A one-dimensional cluster ABC with contact forces

The real line holds one particle A of mass 2, one particle B of mass 5 and one particle C of mass 5. H = Σpᵢ²/2mᵢ + Σgᵢⱼδ(xᵢ − xⱼ) over three pairs (ħ = 1), where g(AB) = −2, g(AC) = −1 and g(BC) = −1. Is ABC stable, and where is the bottom E of its spectrum?

Decimal bounds, including those on the margin of stability, are rounded outwards (lower ones down, upper ones up). Percentages come from the printed bounds.

A pair of reduced mass μ has the cusp exp(−κ|x|), with κ = −μg: κ(AB) = 2 × 10/7 = 20/7, κ(AC) = 1 × 10/7 = 10/7 and κ(BC) = 1 × 5/2 = 5/2. So AB is bound at −½ × 20/7 × 2 = −20/7, AC is bound at −½ × 10/7 × 1 = −5/7 and BC is bound at −½ × 5/2 × 1 = −5/4.

Hall–Post: the internal kinetic energy is the sum of the pairs' relative ones with weights (mᵢ + mⱼ)/12, and each weight divides that pair's energy. That gives E ≥ −(20/7)/(7/12) − (5/7)/(7/12) − (5/4)/(5/6) = −747/98 ≥ −7.6225.

Barta: E is at least the least Hψ/ψ of any positive ψ. The product ψ of the three cusps cancels every δ, and decays in each gap at the rate a = Σκ of the pairs spanning it. With vᵢ = −∂ᵢ ln ψ/mᵢ, the three orderings up to reflection have
ordering | a | v | Hψ/ψ = −Σ½mv² | probability
ABC | 30/7, 55/14 | −15/7, 1/14, 11/14 | −225/49 − 5/392 − 605/392 = −1205/196 | 15/38
ACB | 30/7, 75/14 | −15/7, −3/14, 15/14 | −225/49 − 45/392 − 1125/392 = −1485/196 | 11/38
BAC | 75/14, 55/14 | −15/14, 5/7, 11/14 | −1125/392 − 25/49 − 605/392 = −965/196 | 6/19
The least value, in ACB, proves E ≥ −1485/196 ≥ −7.5766. The probabilities go as 1/Πa, and averaging gives E ≤ −3285/532 ≤ −6.1748.

The v need not be a gradient. Squaring ∂ᵢ + mᵢvᵢ proves E ≥ −max Σ½mv² whenever the separation speeds of two neighbours, before and after their exchange, add up to at least −2g: 4 for AB, 2 for AC and 2 for BC. The optimum rounds to this, with v reversed and negated in mirror images.
ordering | v | Σ½mv²
ABC | −2.12, 0.01, 0.83 | 6.2169
ACB | −1.93, −0.2, 0.98 | 6.2259
BAC | −1.2, 0.67, 0.94 | 6.2579
In ABC, for instance, AB has 2.13 + 1.87 = 4 with BAC and BC has 0.82 + 1.18 = 2 with ACB. Hence E ≥ −6.2579.

For an upper bound, let the rate in a gap depend freely on the two groups that it separates: a = 4.1 for A–BC, 5.4 for B–AC and 4.2 for C–AB.
ordering | probability, rounded to sum to 1 | v | Σ½mv² | contacts Σga
ABC | 0.3941 | −2.05, −0.02, 0.84 | 5.968 | −8.2 − 4.2 = −12.4
ACB | 0.3066 | −2.05, −0.26, 1.08 | 7.288 | −4.1 − 5.4 = −9.5
BAC | 0.2993 | −1.08, 0.6, 0.84 | 5.040 | −10.8 − 4.2 = −15
The unrounded entries give E ≤ −6.1944, and sums of 3, 8 and 24 such functions give −6.1993, −6.2068 and −6.2081 (0.57 s).

Against E ≤ −6.2081, relative gaps are 23% for Hall–Post, 22% for Barta and 0.37% for the unrounded v, whose bound is −6.2312 (9 ms). Uncertified, the optimum's multipliers (and the trial state) give probability 0.391 (0.391) to ABC, 0.333 (0.316) to ACB and 0.276 (0.293) to BAC, while ⟨δ⟩ is 3.31 (3.29) for AB, 2.58 (2.54) for AC and 3.26 (3.30) for BC.

Thresholds are −20/7 for C + AB, −5/4 for A + BC and −5/7 for B + AC. So ABC is stable, by at least 3.3509 and at most 3.3741, against C + AB.